Raising a lower bound with batches of operators: 10 electrons in 8 orbitals of ZnSH⁻ with its Zn–S bond stretched to 3.95 Å

ZnSH⁻, with its Zn–S bond stretched from 2.25 to 3.95 Å. It lies in the xy plane. Bond lengths in Å: S–H 1.34. We keep 10 electrons in 8 localized RHF/def2-SVP orbitals, and freeze the other 38. Filled in the mean field: 1 = s(S), 2 = σ(S–H), 3 = s(Zn), 4 = p(S), 5 = pz(S). Empty: 6 = p(Zn), 7 = p′(Zn), 8 = σ*(S–H).

Let a_p and b_p remove an up and a down electron from orbital p, and E_pq = a_p†a_q + b_p†b_q. Then H = Σ h_pq E_pq + ½ Σ (pq|rs) (E_pq E_rs − δ_qr E_ps) is defined by these rounded integrals, with h_pq = h_qp and (pq|rs) = (qp|rs) = (rs|pq). Any others are set to zero. That can drop small repulsion integrals, apart from their mean field, which we add to h. With that and the rounding, this H is only a model of the active space. Energies are in millihartree.
h11 = −3514, h22 = −3392, h33 = −1479, h44 = −3079, h55 = −3088, h66 = −1283, h77 = −1473, h88 = −2722, h12 = −269, h13 = −5, h14 = −29, h16 = −20, h17 = −115, h18 = −108, h24 = −9, h26 = 28, h27 = −10, h28 = −329, h34 = −10, h36 = −6, h37 = 208, h38 = −2, h46 = 11, h47 = −219, h48 = −4, h67 = 6, h68 = −3, h78 = −15
(11|11) = 532, (11|22) = 348, (11|33) = 130, (11|44) = 443, (11|55) = 448, (11|66) = 133, (11|77) = 167, (11|88) = 389, (22|22) = 616, (22|33) = 120, (22|44) = 375, (22|55) = 380, (22|66) = 123, (22|77) = 148, (22|88) = 535, (33|33) = 309, (33|44) = 134, (33|55) = 126, (33|66) = 319, (33|77) = 307, (33|88) = 121, (44|44) = 446, (44|55) = 401, (44|66) = 137, (44|77) = 172, (44|88) = 379, (55|55) = 456, (55|66) = 128, (55|77) = 158, (55|88) = 384, (66|66) = 362, (66|77) = 308, (66|88) = 124, (77|77) = 345, (77|88) = 150, (88|88) = 517
(12|12) = 17, (14|14) = 88, (15|15) = 89, (17|17) = 5, (18|18) = 52, (24|24) = 24, (25|25) = 24, (28|28) = 128, (36|36) = 72, (37|37) = 66, (45|45) = 25, (47|47) = 12, (48|48) = 21, (58|58) = 21, (67|67) = 22
(11|12) = −2, (11|14) = −2, (11|16) = 5, (11|17) = 25, (11|18) = −36, (11|26) = −3, (11|28) = 85, (11|34) = −2, (11|36) = −2, (11|37) = −29, (11|46) = −3, (11|47) = 44, (22|12) = 35, (22|16) = 2, (22|17) = 12, (22|18) = 73, (22|23) = −2, (22|26) = −9, (22|27) = 4, (22|28) = −51, (22|34) = −2, (22|36) = 5, (22|37) = −23, (22|47) = 35, (22|67) = −3, (22|68) = 3, (33|13) = −2, (33|14) = 17, (33|17) = −3, (33|18) = −2, (33|24) = 5, (33|27) = 2, (33|28) = 5, (33|34) = −2, (33|37) = 10, (33|38) = 2, (33|47) = −22, (33|48) = 2, (33|78) = −2, (44|12) = 22, (44|16) = 3, (44|17) = 16, (44|18) = 14, (44|26) = −3, (44|28) = 65, (44|37) = −30, (44|46) = −2, (44|47) = 41, (55|12) = 22, (55|14) = −2, (55|16) = 3, (55|17) = 18, (55|18) = 14, (55|26) = −3, (55|28) = 66, (55|37) = −26, (55|46) = −2, (55|47) = 38, (55|78) = 2, (66|13) = −2, (66|14) = 17, (66|17) = −3, (66|18) = −2, (66|24) = 5, (66|27) = 2, (66|28) = 5, (66|37) = −4, (66|38) = 2, (66|47) = −22, (66|48) = 2, (66|78) = −2, (77|14) = 25, (77|17) = −2, (77|18) = −2, (77|24) = 6, (77|27) = 3, (77|28) = 11, (77|34) = 2, (77|37) = −15, (77|38) = 2, (77|47) = −23, (77|48) = 3, (77|78) = −2, (88|12) = 18, (88|14) = −2, (88|16) = 2, (88|17) = 15, (88|18) = 44, (88|26) = −7, (88|27) = 4, (88|28) = −40, (88|34) = −2, (88|36) = 3, (88|37) = −24, (88|47) = 36, (88|67) = −2, (88|68) = 2
(12|18) = 25, (12|28) = 17, (12|47) = 4, (12|78) = 2, (13|37) = −2, (14|17) = 13, (14|24) = 22, (14|27) = 4, (14|34) = 3, (14|37) = −7, (14|47) = −4, (14|48) = 18, (14|78) = 4, (15|25) = 23, (15|57) = 3, (15|58) = 18, (17|18) = −2, (17|24) = 4, (17|28) = 6, (17|47) = 4, (17|48) = 3, (18|28) = −14, (18|36) = 3, (18|47) = 4, (18|67) = −2, (18|78) = 2, (24|27) = 4, (24|37) = −2, (24|47) = −2, (24|48) = 18, (24|78) = 4, (25|58) = 19, (27|48) = 3, (28|36) = −3, (28|37) = −3, (28|47) = 11, (28|68) = −3, (28|78) = 3, (34|37) = −8, (36|67) = −5, (45|57) = 4, (46|67) = −2, (48|78) = 4

E₀ is the lowest energy of this finite-basis H for 10 electrons with total spin 0. ⟨H⟩ is linear in the moments γ_pq = ⟨E_pq⟩ and Γ(pq|rs) = ⟨E_pq E_rs⟩ − δ_qr γ_ps, the spin-free one- and two-electron reduced density matrices (RDMs). As H is real, we can take the state to be real, with γ_pq = γ_qp and Γ(pq|rs) = Γ(rs|pq) = Γ(qp|sr). Minimizing ⟨H⟩ over all values of the moments that meet a chosen set of necessary conditions is a semidefinite program, and gives a lower bound (the variational 2-RDM method, or bootstrap).

Our operators are the excitations E_pq, the triplet excitations M_pq = √6 b_p†a_q, the singlet pairs S_pq = b_q a_p + b_p a_q, the triplet pairs T_pq = √6 a_q a_p, the hole pairs S† and T†, and c_p = √2 a_p and c†. The square roots only clear fractions. Averaging a state over all directions of its spin leaves γ and Γ unchanged, so we always do so, for trial states too. Then γ and Γ determine the averages of our operators' products.

The N-representability conditions that we impose are:
- Sum rules, two for the number of electrons and one for the total spin: Σ γ_pp = 10, Σ_r Γ(pq|rr) = 9γ_pq and Σ_r Γ(pr|rq) = −3γ_pq.
- Box bounds: 0 ≤ γ_pp ≤ 2, 0 ≤ Γ(pp|qq) ≤ 4, and any other γ is within ±1 and Γ within ±2.
- ⟨A†A⟩ ≥ 0 for each single operator A above.
- The square O†O has ⟨O†O⟩ ≥ 0 for every real combination O of the operators in a chosen basis, so that their moment matrix ⟨A†B⟩ is positive semidefinite. It has a block for each type of operator, and the constant 1 counts as type E. Complete blocks give the P (S, T), Q (S†, T†) and G (E, M) conditions.

This H is small enough to diagonalize, so we do that first. To make a trial state, we take the main kets of the exact lowest state, and optimize and round their amplitudes. This trial state, which we don't normalize, gives an upper bound. In its kets, pq creates the singlet pair a_p†b_q† + a_q†b_p†, and pp creates a_p†b_p†.
ψ = 500|11 22 33 44 55⟩ − 69|11 22 44 55 66⟩ − 56|11 22 44 55 77⟩ − 48|11 33 44 55 88⟩ − 15|22 33 44 55 88⟩ − 13|12 33 44 55 88⟩ − 9|11 22 33 44 88⟩ − 8|11 22 33 55 88⟩ − 7|11 22 37 44 55⟩ + 7|11 44 55 66 88⟩ − 6|11 22 33 55 77⟩ + 5|11 44 55 77 88⟩ − 3|11 28 33 47 55⟩ + 2|11 24 33 55 78⟩ + 2|12 44 55 66 88⟩ + 2|14 22 33 55 77⟩ − 2|17 28 33 44 55⟩ + 2|22 44 55 66 88⟩ + 2|22 44 55 77 88⟩ + |11 28 36 44 55⟩ + |11 28 37 44 55⟩ + |12 44 55 77 88⟩ − |18 22 36 44 55⟩
Its energy is U ≈ −15692.325, and its correlation energy, counted from its first ket, is 33. The orbitals hold 2.00, 1.98, 1.94, 2.00, 2.00, 0.04, 0.03 and 0.02 electrons, each rounded separately. By the gap we mean U minus the lower bound, and by a gain or loss a rise or fall of the lower bound. We also solve with complete blocks beforehand, and use that bound and E₀ to judge our progress and decide when to stop.

We start from 113 operators, and add 24 by a quick search that, after each solve, takes the candidate with the highest estimated gain per operator. That gives this basis:
Complete blocks: c, c†
Block E: all but E13, E14, E21, E25, E27, E34, E35, E42, E45, E52, E53, E54, E56, E58, E61, E64, E65, E67, E71, E72, E73, E75, E78, E81, E84 and E85
Block M: M11, M13, M15, M18, M21, M22, M23, M26, M27, M28, M32, M33, M36, M38, M44, M47, M51, M55, M62, M63, M66, M68, M74, M77, M82, M83, M86, M87, M88
Block S: S11, S15, S22, S23, S26, S28, S33, S36, S38, S44, S47, S55, S66, S68, S77, S88
Block S†: all but S14†, S16†, S24†, S25†, S27†, S34†, S35†, S37†, S45†, S46†, S48†, S56†, S57†, S58† and S67†
Block T: T15, T23, T26, T28, T36, T38, T47, T68
Block T†: T15†, T23†, T26†, T28†, T36†, T38†, T47†, T68†
The bound is then −15713.58.

For a large molecule, one solve for each operator is too slow, so here we add batches of up to 10. A candidate is an operator or small group that would give its block a negative eigenvalue at the minimizer, and its square is that of the lowest eigenvector. In each round we shortlist up to 80 candidates, by cheap estimates that use ψ. Choices are made before rounding, and ties or very near ties are broken arbitrarily. Gains, losses and computed bounds follow from the rounded gaps, so a very small gain or loss shows as zero. Moments, matrix entries, weights and other diagnostics are each rounded from unrounded values, so they can disagree in the last digits, or show as zero when small. Numbers are computed in floating point unless they are called proved. Proved bounds are rounded outwards, and the windows between them come from the printed numbers, as do percentages. By the minimizer we mean the optimal moments, taken near their analytic centre if they aren't unique.

If a square averages to −v at the minimizer, forcing it up to zero should raise the bound by about kv²/2, where k is its stiffness. A new operator often gains more than that, since it allows other squares too. One extra solve gives the stiffness of every square: 1/k = gᵀ(∇²Φ)⁻¹g, where g is the gradient of that average with respect to the independent moments, and Φ = −μ Σ log det is the interior-point solver's barrier, summed over the blocks and scalar inequalities, at the central path's point with μ = gap/200.

Candidates can overlap, if they push the minimizer the same way. With C_ij = g_iᵀ(∇²Φ)⁻¹g_j, the overlap of two is C_ij/√(C_ii C_jj), and a batch's joint estimate is the maximum of w·v − wᵀCw/2 over weights w ≥ 0. We fill batches in several ways: by violation per operator, by estimate per operator, by whatever adds most to the joint estimate per operator, and by estimate within each of the two most promising blocks, if that gives a full batch that is new. To offset the factors √6, we divide the violations in blocks M, T and T† by 3 before comparing them. We then solve again for each batch and keep the best. The gains of single candidates and pairs are shown only for comparison, and the pairs are mostly those with the lowest and highest overlaps.

The dual solution is a certificate: it writes ⟨H⟩ as the bound plus nonnegative terms, such as weighted squares. A term's slack is its value in ψ, so the slacks add up to the gap and show where the bound, or ψ, falls short. In a tight certificate, an operator's square can therefore have a large weight only if the operator nearly annihilates ψ. A certificate's split into squares isn't unique, so squares that we quote in different places can come from different splits.

Round 1. The gap is 21.25.
Terms with most slack, taking at most one from each block: the square of E28 − 0.75 E33 − 0.67 E66 + 1.79 + … with weight 27 has 3.7; the square of S33† + 0.2 S11† + 0.18 S77† + 0.17 S44† + … with weight 73 has 2.0.
The off-diagonal moments that lower the minimizer's energy most, relative to ψ, are Γ(11|47) = −0.12 (0.00 in ψ; coefficient 88 in ⟨H⟩, counting every term with this moment), Γ(22|47) = −0.13 (0.00 in ψ; coefficient 70 in ⟨H⟩), Γ(47|55) = −0.11 (0.00 in ψ; coefficient 76 in ⟨H⟩) and Γ(37|37) = −0.33 (−0.22 in ψ; coefficient 66 in ⟨H⟩).
The candidates in any of the batches:
add | lowest eigenvector of the enlarged matrix | eigenvalue −v | eigenvector's square in ψ | k | kv²/2 | gain
E13 | 0.7 E13 + 0.7 E47 − 0.04 E88 − 0.03 E66 + … | −0.42 | 0.004 | 21 | 1.9 | 2.45
E14 | 0.7 E14 − 0.7 E37 + 0.1 E77 − 0.07 E33 + … | −0.20 | 0.017 | 15 | 0.30 | 3.26
E27 | 0.7 E27 − 0.5 E55 + 0.5 E88 + 0.1 E44 + … | −1.0 | 0.02 | 6.9 | 3.5 | 3.38
E34 | 0.6 E28 − 0.6 E34 + 0.3 E33 − 0.3 E44 + … | −0.095 | 0.034 | 5.7 | 0.03 | 1.64
E52 | 0.7 E52 + 0.7 E57 + … | −0.41 | <0.001 | 30 | 2.5 | 1.52
E67 | 0.7 E67 − 0.7 E36 − 0.2 E18 − 0.1 E76 + … | −0.37 | 0.017 | 81 | 5.5 | 2.96
E72 | 0.6 E55 − 0.5 E88 − 0.4 E72 − 0.2 E44 + … | −0.48 | 0.36 | 13 | 1.5 | 3.33
E73 | 0.7 E37 − 0.4 E23 − 0.4 E41 + 0.2 E73 + … | −0.12 | 0.073 | 240 | 1.7 | 3.69
E78 | 0.7 E78 − 0.7 E28 + 0.2 E47 + 0.1 E12 + … | −0.36 | 0.013 | 45 | 2.9 | 2.51
E81 | 0.6 E76 − 0.5 E18 + 0.5 E28 − 0.1 E81 + … | −0.022 | 0.061 | 220 | 0.05 | 1.79
M12 | 0.7 M12 − 0.7 M47 + 0.1 M21 + 0.04 M66 + … | −0.37 | 0.003 | 12 | 0.82 | 2.17
M34 | 0.6 M55 − 0.6 M34 − 0.4 M33 − 0.2 M44 + … | −0.48 | 0.071 | 3.5 | 0.40 | 1.54
M37 | 0.6 M37 − 0.6 M33 + 0.3 M77 + 0.3 M55 + … | −0.30 | 0.023 | 12 | 0.54 | 2.59
M43 | 0.7 M43 − 0.5 M55 + 0.5 M33 + 0.1 M11 + … | −0.66 | 0.005 | 2.8 | 0.61 | 1.96
M52, M57 | 0.7 M52 + 0.7 M57 + … | −1.2 | <0.01 | 3.1 | 2.2 | 1.53
M67 | 0.7 M36 + 0.7 M67 − 0.1 M63 + 0.09 M18 + … | −1.1 | 0.06 | 9.3 | 5.6 | 2.72
M71 | 0.8 M21 + 0.4 M47 − 0.3 M28 − 0.1 M71 + … | −0.067 | 0.12 | 160 | 0.36 | 1.17
M72 | 0.7 M22 − 0.6 M77 − 0.2 M72 + 0.2 M18 + … | −0.14 | 0.15 | 48 | 0.47 | 1.13
M78 | 0.7 M78 − 0.7 M28 − 0.2 M47 + 0.07 M82 + … | −1.0 | 0.04 | 6.0 | 3.0 | 2.15
M81 | 0.7 M18 − 0.6 M28 + 0.3 M27 − 0.08 M81 + … | −0.034 | 0.019 | 400 | 0.23 | 0.78
S12 | S88 + 0.2 S77 + 0.1 S22 − 0.1 S12 + … | −0.022 | 0.012 | 1900 | 0.46 | 1.22
S37 | 0.7 S37 − 0.7 S66 − 0.08 S33 + 0.07 S23 + … | −0.74 | 0.011 | 23 | 6.3 | 3.32
S78 | 0.7 S28 + 0.7 S78 − 0.1 S38 − 0.05 S77 + … | −0.33 | 0.003 | 58 | 3.2 | 1.95
T78 | 0.7 T28 + 0.7 T78 + 0.03 T23 + … | −1.0 | 0.01 | 7.1 | 3.6 | 1.82
T17†, T34† | 0.7 T17† + 0.7 T34† + 0.05 T47† + … | −0.63 | 0.006 | 34 | 6.7 | 2.59
T37† | 0.8 T47† + 0.6 T37† − 0.2 T23† − 0.2 T28† + … | −0.13 | 0.036 | 43 | 0.36 | 1.08
Some pairs of them:
one | other | overlap | gain from both
E27 | E72 | 0.98 | 3.79
E81 | M52, M57 | 0.00 | 3.25
M12 | M81 | −0.10 | 3.18
M67 | S37 | 0.95 | 3.67
The batches:
filled by | candidates | sum of estimates | joint estimate | gain
most violated | E27; S37; E72; E13; E52; E67; E78; M67; M78; T78 | 36.3 | 13 | 10.26
highest estimates | S37; E67; M67; E27; T78; T17†, T34†; M78; S78; E78 | 40.3 | 17 | 10.14
best joint estimate | S37; E27; T17†, T34†; E67; M78; S12; M12; T37†; M81 | 26.87 | 18 | 13.26
block E only | E67; E27; E78; E52; E13; E73; E72; E14; E81; E34 | 19.88 | 12 | 15.64
block M only | M67; M78; M52, M57; M12; M43; M37; M72; M34; M71 | 14.00 | 10 | 11.31
We keep E13, E14, E27, E34, E52, E67, E72, E73, E78 and E81.

Round 2. The gap is 5.61.
Terms with most slack: the square of E33 + 0.95 E66 + 0.88 E77 − 1.5 + … with weight 86 has 0.9; the square of S88 − 0.28 S28 + 0.1 S22 + 0.05 S11 + … with weight 59 has 0.5; the square of S33† + 0.7 S11† + 0.45 S44† + 0.25 S55† + … with weight 56 has 0.42.
Off the diagonal, the energy is lowered most by γ37 = −0.037 (−0.024 in ψ; coefficient 416 in ⟨H⟩), Γ(11|47) = −0.05 (0.00 in ψ; coefficient 88 in ⟨H⟩), Γ(22|47) = −0.05 (0.00 in ψ; coefficient 70 in ⟨H⟩) and Γ(47|55) = −0.04 (0.00 in ψ; coefficient 76 in ⟨H⟩).
The candidates in any of the batches:
add | eigenvector | −v | in ψ | k | kv²/2 | gain
E42 | 0.7 E42 + 0.5 E28 − 0.2 E22 − 0.2 E38 + … | −0.032 | 0.0047 | 4.8 | <0.01 | 0.11
E53, E54 | 0.7 E54 + 0.7 E53 − 0.2 E52 − 0.1 E57 + … | −0.047 | 0.0006 | 2.1 | <0.01 | 0.08
E71 | 0.6 E28 + 0.6 E47 + 0.5 E48 + 0.09 E71 + … | −0.015 | 0.015 | 310 | 0.03 | 0.91
M12 | 0.8 M12 + 0.4 M21 + 0.4 M66 − 0.2 M44 + … | −0.017 | 0.0028 | 530 | 0.08 | 0.49
M16 | 0.7 M16 + 0.3 M55 − 0.3 M47 + 0.3 M26 + … | −0.010 | 0.0012 | 13 | <0.01 | 0.02
M34 | 0.8 M55 − 0.4 M34 − 0.4 M33 − 0.2 M44 + … | −0.051 | 0.035 | 14 | 0.02 | 0.13
M37 | 0.7 M33 − 0.5 M37 − 0.3 M77 − 0.2 M55 + … | −0.038 | 0.010 | 130 | 0.09 | 0.31
M42 | 0.7 M42 − 0.5 M28 + 0.2 M55 − 0.2 M66 + … | −0.079 | 0.0081 | 2.6 | 0.01 | 0.06
M43 | 0.7 M43 − 0.5 M55 + 0.5 M33 + 0.1 M28 + … | −0.12 | 0.003 | 7.8 | 0.06 | 0.19
M46 | 0.8 M46 − 0.3 M47 − 0.3 M26 − 0.2 M32 + … | −0.048 | 0.011 | 14 | 0.02 | 0.04
M71 | 0.9 M47 + 0.2 M77 − 0.1 M11 − 0.05 M71 + … | −0.014 | 0.015 | 490 | 0.05 | 0.15
M72 | 0.8 M18 + 0.5 M28 − 0.2 M27 − 0.03 M72 + … | −0.0047 | 0.011 | 4100 | 0.05 | 0.17
M73 | 0.9 M33 − 0.3 M77 − 0.2 M47 − 0.03 M73 + … | −0.0066 | 0.0026 | 1800 | 0.04 | 0.17
M81 | 0.6 M47 + 0.5 M18 + 0.5 M27 − 0.07 M81 + … | −0.027 | 0.018 | 360 | 0.13 | 0.21
S12 | S88 + 0.2 S77 + 0.1 S22 − 0.07 S12 + … | −0.010 | 0.0038 | 6800 | 0.34 | 0.70
S14 | S77 + 0.1 S33 + 0.1 S14 − 0.1 S47 + … | −0.021 | 0.020 | 55 | 0.01 | 0.11
S16 | 0.7 S66 − 0.5 S36 + 0.4 S77 + 0.2 S16 + … | −0.0015 | 0.0052 | 610 | <0.01 | 0.00
S18 | 0.6 S28 + 0.5 S77 − 0.4 S88 − 0.3 S18 + … | −0.0020 | 0.0046 | 1900 | <0.01 | 0.04
S24 | 0.8 S88 + 0.3 S36 − 0.3 S77 + 0.04 S24 + … | −0.0031 | 0.0089 | 500 | <0.01 | 0.01
S34 | S36 − 0.1 S66 + 0.1 S77 − 0.023 S34 + … | −0.0010 | 0.0012 | 2800 | <0.01 | 0.01
S37 | 0.7 S37 − 0.5 S77 − 0.4 S88 − 0.2 S66 + … | −0.013 | 0.0032 | 23 | <0.01 | 0.07
S48 | 0.7 S88 + 0.5 S48 + 0.4 S28 − 0.3 S77 + … | −0.0086 | 0.011 | 8.9 | <0.01 | 0.00
S67 | 0.7 S67 − 0.5 S77 − 0.5 S36 + 0.1 S47 + … | −0.019 | 0.0009 | 27 | <0.01 | 0.10
S78 | 0.6 S88 − 0.5 S78 − 0.4 S77 − 0.4 S38 + … | −0.0034 | 0.0068 | 340 | <0.01 | 0.01
S14† | 0.8 S14† + 0.5 S33† + 0.2 S22† − 0.1 S13† + … | −0.043 | 0.016 | 0.25 | <0.01 | 0.83
S24† | 0.7 S24† − 0.4 S22† + 0.3 S36† + 0.3 S44† + … | −0.043 | 0.0038 | 0.19 | <0.01 | 0.12
S34† | 0.7 S34† − 0.6 S33† + 0.2 S38† − 0.1 S23† + … | −0.030 | 0.0035 | 31 | 0.01 | 0.04
S37† | 0.7 S33† + 0.5 S37† + 0.4 S47† − 0.3 S44† + … | −0.020 | 0.013 | 340 | 0.07 | 0.17
S48† | 0.7 S48† + 0.7 S22† − 0.1 S23† + 0.1 S38† + … | −0.046 | 0.0018 | 3.8 | <0.01 | 0.02
T17† | 0.7 T17† + 0.7 T47† − 0.05 T28† − 0.04 T23† + … | −0.021 | 0.0055 | 160 | 0.04 | 0.07
T18† | 0.7 T18† + 0.6 T28† + 0.3 T47† + … | −0.0044 | 0.00021 | 3700 | 0.04 | 0.09
Some pairs of them:
one | other | overlap | gain from both
E53, E54 | S24† | −0.90 | 0.21
M12 | M81 | 0.17 | 0.67
M34 | M43 | 0.91 | 0.23
M42 | S48† | 0.94 | 0.07
The batches:
filled by | candidates | sum of estimates | joint estimate | gain
most violated | S48†; S14†; S24†; M43; E42; S34†; M42; E53, E54; S14 | 0.09 | 0.08 | 1.52
highest estimates | S12; M81; M37; M12; S37†; M43; M71; M72; M73; T18† | 0.95 | 0.80 | 2.33
best joint estimate | S12; M81; M37; M43; T18†; M12; M73; T17†; E71; M16 | 0.85 | 0.83 | 2.61
block M only | M81; M37; M12; M43; M71; M72; M73; M34; M46; M42 | 0.55 | 0.42 | 1.84
block S only | S12; S14; S67; S18; S24; S37; S78; S34; S16; S48 | 0.35 | 0.34 | 1.17
We keep E71, M12, M16, M37, M43, M73, M81, S12, T17† and T18†.

Round 3. The gap is 3.00.
Slack in each block or other part of the certificate, leaving out any that rounds to zero: single operators 0.01, E 1.71, M 0.46, S 0.14, S† 0.61, T† 0.06, c† 0.01.
Terms with most slack: the square of E33 + 0.99 E66 + 0.96 E77 − 1.4 + … with weight 129 has 0.5; the square of S33† + 0.14 S66† + 0.14 S44† + 0.12 S77† + … with weight 91 has 0.40; the square of M28 + 0.9 M18 + 0.62 M88 + 0.56 M22 + … with weight 35 has 0.27.
The candidates in any of the batches:
add | eigenvector | −v | in ψ | k | kv²/2 | gain
E42 | 0.7 E42 + 0.6 E28 − 0.3 E12 + 0.2 E78 + … | −0.031 | 0.0032 | 0.10 | <0.01 | 0.07
E54 | 0.7 E54 + 0.7 E52 − 0.2 E51 + 0.05 E15 + … | −0.018 | 0.0005 | 0.19 | <0.01 | 0.01
E64 | 0.8 E36 + 0.3 E66 − 0.3 E44 − 0.03 E64 + … | −0.0018 | 0.0050 | 1100 | <0.01 | 0.05
E84 | 0.7 E48 + 0.4 E17 + 0.4 E27 + 0.04 E84 + … | −0.0028 | 0.0053 | 1600 | 0.01 | 0.03
M17 | 0.8 M17 + 0.4 M28 − 0.2 M47 + 0.2 M21 + … | −0.025 | 0.013 | 82 | 0.03 | 0.20
M34 | 0.6 M33 − 0.4 M43 − 0.4 M47 − 0.2 M34 + … | −0.0061 | 0.0083 | 700 | 0.01 | 0.08
M42 | 0.7 M42 − 0.5 M28 + 0.4 M22 − 0.2 M55 + … | −0.10 | 0.004 | 0.28 | <0.01 | 0.03
M48 | 0.7 M48 − 0.4 M28 − 0.4 M33 + 0.3 M55 + … | −0.059 | 0.0025 | 4.3 | 0.01 | 0.03
M67 | 0.5 M66 − 0.5 M55 − 0.4 M67 − 0.3 M77 + … | −0.018 | 0.012 | 8.1 | <0.01 | 0.01
M71 | 0.9 M47 + 0.2 M77 − 0.2 M22 − 0.05 M71 + … | −0.011 | 0.017 | 780 | 0.05 | 0.14
M72 | 0.6 M18 − 0.6 M27 − 0.3 M44 − 0.015 M72 + … | −0.0012 | 0.0024 | 910 | <0.01 | 0.02
M76 | 0.6 M55 − 0.5 M66 + 0.3 M77 + 0.3 M76 + … | −0.011 | 0.010 | 20 | <0.01 | 0.01
M78 | 0.6 M12 + 0.3 M88 + 0.3 M78 + 0.3 M47 + … | −0.0053 | 0.0087 | 910 | 0.01 | 0.09
M84 | 0.7 M27 + 0.3 M43 − 0.3 M55 − 0.024 M84 + … | −0.0028 | 0.0043 | 190 | <0.01 | 0.01
S13 | 0.9 S66 − 0.2 S36 + 0.2 S77 − 0.013 S13 + … | −0.00032 | 0.00076 | 7600 | <0.01 | 0.01
S14 | S77 + 0.1 S33 + 0.1 S88 + 0.1 S14 + … | −0.021 | 0.021 | 410 | 0.09 | 0.22
S17 | 0.8 S88 − 0.5 S77 + 0.4 S36 + 0.08 S17 + … | −0.00018 | 0.0012 | 8800 | <0.01 | 0.01
S18 | 0.8 S77 + 0.3 S28 − 0.3 S18 − 0.2 S66 + … | −0.0012 | 0.0039 | 1500 | <0.01 | 0.01
S24 | 0.7 S88 + 0.6 S77 − 0.3 S36 − 0.024 S24 + … | −0.0011 | 0.0037 | 870 | <0.01 | 0.01
S27 | 0.8 S77 + 0.5 S66 − 0.2 S36 + 0.2 S27 + … | −0.0010 | 0.0026 | 560 | <0.01 | 0.01
S34 | 0.9 S66 + 0.4 S36 − 0.2 S88 − 0.05 S34 + … | −0.0053 | 0.0062 | 530 | 0.01 | 0.05
S48 | 0.6 S88 + 0.6 S48 + 0.5 S28 − 0.2 S77 + … | −0.015 | 0.0094 | 6.7 | <0.01 | 0.02
S67 | 0.7 S67 + 0.5 S66 − 0.5 S77 + 0.2 S47 + … | −0.023 | 0.0012 | 14 | <0.01 | 0.02
S78 | 0.8 S88 − 0.4 S78 + 0.4 S66 + 0.2 S36 + … | −0.0021 | 0.0010 | 380 | <0.01 | 0.02
S14† | 0.8 S14† + 0.5 S33† + 0.2 S22† + 0.1 S44† + … | −0.034 | 0.010 | 0.13 | <0.01 | 0.52
S24† | 0.7 S24† − 0.6 S22† + 0.2 S36† − 0.1 S28† + … | −0.041 | 0.0019 | 4.7 | <0.01 | 0.11
S48† | 0.7 S48† + 0.7 S22† + 0.2 S28† − 0.09 S18† + … | −0.055 | 0.0010 | 2.4 | <0.01 | 0.03
T27† | 0.9 T17† + 0.4 T18† + 0.3 T27† + 0.08 T47† + … | −0.0043 | 0.0022 | 2100 | 0.02 | 0.04
T37† | T47† + 0.2 T17† + 0.2 T37† − 0.04 T23† + … | −0.0040 | 0.0057 | 1900 | 0.02 | 0.06
T48† | 0.6 T48† + 0.6 T28† − 0.5 T18† + 0.09 T47† + … | −0.022 | 0.0022 | 70 | 0.02 | 0.06
Some pairs of them:
one | other | overlap | gain from both
E42 | E54 | −0.93 | 0.14
E64 | S14† | 0.85 | 0.56
M17 | M72 | 0.04 | 0.21
M67 | M76 | 0.96 | 0.02
The batches:
filled by | candidates | sum of estimates | joint estimate | gain
most violated | S48†; S24†; S14†; M42; E42; S67; S14; M48; E54; S48 | 0.10 | 0.11 | 1.00
highest estimates | S14; M71; M17; T27†; T48†; T37†; M34; M78; M48; S34 | 0.27 | 0.16 | 0.61
best joint estimate | S14; T48†; T37†; M17; M78; M34; E84; E64; S67; S48† | 0.19 | 0.16 | 0.57
block S only | S14; S34; S67; S18; S78; S48; S24; S13; S27; S17 | 0.10 | 0.10 | 0.36
block M only | M71; M17; M34; M78; M48; M67; M42; M76; M84; M72 | 0.11 | 0.09 | 0.51
We keep E42, E54, M42, M48, S14, S48, S67, S14†, S24† and S48†. Since E42 puts an electron into the nearly full p(S), it nearly annihilates ψ, and its square averages to only 0.0012 there. The new certificate has E42 in the square of E28 + 0.6 E12 − 0.46 E42 + 0.69 + …, with weight 18.

Round 4. The gap is 2.004.
Slack by part: single operators 0.01, E 0.89, M 0.16, S 0.11, S† 0.78, T† 0.05.
The candidates in any of the batches:
add | eigenvector | −v | in ψ | k | kv²/2 | gain
E21 | 0.6 E47 + 0.5 E21 + 0.3 E11 − 0.2 E12 + … | −0.0061 | 0.0025 | 570 | 0.011 | 0.136
E56 | 0.7 E56 − 0.6 E57 + 0.4 E54 − 0.06 E51 + … | −0.0078 | 0.00010 | 24 | 0.001 | 0.002
M17 | 0.7 M17 − 0.5 M16 + 0.2 M21 + 0.2 M33 + … | −0.017 | 0.0024 | 50 | 0.007 | 0.024
M34 | 0.6 M33 − 0.4 M43 − 0.4 M47 − 0.2 M34 + … | −0.0041 | 0.0057 | 1300 | 0.011 | 0.055
M41 | 0.4 M11 + 0.4 M55 − 0.3 M66 − 0.2 M41 + … | −0.00074 | 0.0013 | 1300 | <0.001 | 0.009
M46 | 0.8 M46 − 0.4 M55 − 0.3 M18 + 0.2 M16 + … | −0.016 | 0.0020 | 22 | 0.003 | 0.032
M64 | 0.7 M36 − 0.4 M66 − 0.3 M43 + 0.022 M64 + … | −0.0023 | 0.0044 | 360 | 0.001 | 0.009
M67, M76 | 0.6 M55 + 0.5 M67 + 0.4 M76 − 0.2 M11 + … | −0.028 | 0.0014 | 7.9 | 0.003 | 0.013
M71 | 0.5 M18 + 0.4 M12 − 0.4 M47 + 0.009 M71 + … | −0.00047 | 0.0016 | 4700 | 0.001 | 0.009
M78 | 0.5 M12 − 0.4 M18 − 0.3 M28 + 0.2 M78 + … | −0.0013 | 0.0027 | 1900 | 0.002 | 0.022
M84 | 0.7 M27 + 0.5 M48 + 0.4 M36 − 0.03 M84 + … | −0.0027 | 0.0022 | 180 | 0.001 | 0.002
S34 | 0.9 S66 + 0.4 S36 + 0.2 S77 − 0.04 S34 + … | −0.0029 | 0.0033 | 1100 | 0.005 | 0.029
S16† | 0.7 S16† + 0.6 S17† + 0.3 S48† + 0.2 S26† + … | −0.0066 | 0.0018 | 12 | <0.001 | 0.013
S25† | 0.7 S15† + 0.7 S25† | −0.00064 | 0 | 29000 | 0.006 | 0.025
S27† | 0.6 S14† − 0.5 S11† + 0.5 S27† + 0.3 S17† + … | −0.0062 | 0.0039 | 10 | <0.001 | 0.071
S37† | 0.7 S44† − 0.4 S37† − 0.4 S12† + 0.3 S11† + … | −0.0064 | 0.0066 | 9.0 | <0.001 | 0.037
S45†, S57† | 0.6 S57† + 0.6 S15† + 0.5 S45† | −0.0035 | 0.00023 | 2400 | 0.015 | 0.051
T12† | 0.6 T47† + 0.5 T28† − 0.5 T12† + 0.4 T17† + … | −0.0010 | 0.0016 | 1900 | 0.001 | 0.011
T14†, T27†, T48† | 0.7 T14† + 0.5 T48† + 0.4 T17† + 0.3 T27† + … | −0.0065 | 0.0027 | 1100 | 0.023 | 0.078
T16† | 0.6 T16† + 0.6 T17† + 0.3 T47† − 0.3 T18† + … | −0.0036 | 0.0051 | 320 | 0.002 | 0.006
T24† | 0.6 T47† − 0.5 T24† − 0.5 T28† + 0.3 T17† + … | −0.00041 | 0.0017 | 1400 | <0.001 | 0.002
T25† | 0.8 T15† + 0.6 T25† | −0.00074 | 0 | 8500 | 0.002 | 0.008
T37† | 0.9 T47† + 0.4 T17† + 0.1 T37† + 0.04 T28† + … | −0.0024 | 0.0051 | 3400 | 0.010 | 0.026
T58† | 0.9 T15† + 0.3 T58† | −0.00032 | 0 | 18000 | 0.001 | 0.003
T67† | 0.9 T47† + 0.3 T17† + 0.07 T18† + 0.014 T67† + … | −0.0010 | 0.0035 | 3500 | 0.002 | 0.009
Some pairs of them:
one | other | overlap | gain from both
E21 | M17 | 0.63 | 0.153
E56 | S16† | −0.70 | 0.014
M17 | T16† | 0.64 | 0.024
M41 | S34 | 0.07 | 0.037
The batches:
filled by | candidates | sum of estimates | joint estimate | gain
most violated | E56; S16†; S37†; S27†; E21; M17; M46; M67, M76; S34 | 0.030 | 0.021 | 0.303
highest estimates | M34; E21; T37†; T14†, T27†, T48†; S45†, S57†; M17; S25† | 0.083 | 0.060 | 0.340
best joint estimate | M34; E21; S45†, S57†; T14†, T27†, T48†; T25†; M17; T12† | 0.070 | 0.062 | 0.325
block T† only | T37†; T14†, T27†, T48†; T25†; T16†; T67†; T12†; T58†; T24† | 0.041 | 0.044 | 0.163
block M only | M34; M17; M46; M78; M67, M76; M64; M84; M71; M41 | 0.029 | 0.025 | 0.171
We keep E21, M17, M34, S25†, S45†, S57†, T14†, T27†, T37† and T48†. Since E21 puts an electron into the nearly full σ(S–H), it nearly annihilates ψ, and its square averages to only 0.021 there. The new certificate has E21 in the square of E12 + 0.78 E22 − 0.6 E28 − 0.42 E21 + …, with weight 68, and its cross terms with E21 supply all of the coefficient 34 of Γ(12|28) in ⟨H⟩.

With 40 operators added, the bound is −15693.989 and the gap is 1.664. We stop here, because little is left to gain in this way.

To judge what completing one block would gain, we can add up kv²/2 over the negative eigenvectors that it would have at the last minimizer:
block | lowest eigenvalue | Σ kv²/2 | gain
E | −0.0072 | 0.006 | 0.051
M | −0.028 | 0.019 | 0.120
S | −0.0078 | 0.001 | 0.050
S† | −0.0069 | 0.002 | 0.074
T | −0.0040 | 0.002 | 0.015
T† | −0.0067 | 0.012 | 0.082
Completing every block, which gives all of P, Q and G, would leave a gap of 1.374. Adding the T1 and T2 conditions as well, ⟨O†O + OO†⟩ ≥ 0 for every cubic O, would leave 0.210.

The sum-of-squares certificate for the conditions that we chose, rounded to rational numbers and verified in exact arithmetic, proves E₀ ≥ −15693.989. These are some of its main squares:
weight | operator | slack
305 | E28 − 0.16 E12 − 0.15 E33 + 0.62 + … | 0.08
151 | E33 + E66 + 0.96 E77 − 1.58 + … | 0.23
95 | S33† + 0.14 S66† + 0.11 S77† + … | 0.38
89 | S88 + 0.1 S22 − 0.05 S12 − 0.04 S28 + … | 0.08
85 | S11† + 0.35 S22† + 0.27 S55† + 0.25 S44† + … | 0.05
17 | S66 + 0.44 S77 + 0.2 S33 + 0.08 S47 + … | 0.01
The sum E33 + E66 + E77 counts the electrons in s(Zn), p(Zn) and p′(Zn) together, and that number fluctuates much less than its parts: its variance is 0.0010 in ψ, against 0.12 for E33 alone.
To see why S33† and S66† go together, note that S33†|11 22 44 55 66⟩ = S66†|11 22 33 44 55⟩. These kets have amplitudes −69 and 500 in ψ, so they cancel in S33† + 0.14 S66†. Its square averages to 0.050 in ψ, against 0.12 for S33† alone.
Note that S88|11 33 44 55 88⟩ = S22|11 22 33 44 55⟩. These kets have amplitudes −48 and 500 in ψ, so they cancel in S88 + 0.096 S22. Its square averages to 0.011 in ψ, against 0.048 for S88 alone.

With the trial state, we have proved −15693.989 ≤ E₀ ≤ −15692.324, a window of 1.665, or 5.0% of ψ's correlation energy. Our earlier diagonalization gave E₀ ≈ −15692.530, so the lower bound is off by 1.459 and the upper by 0.206.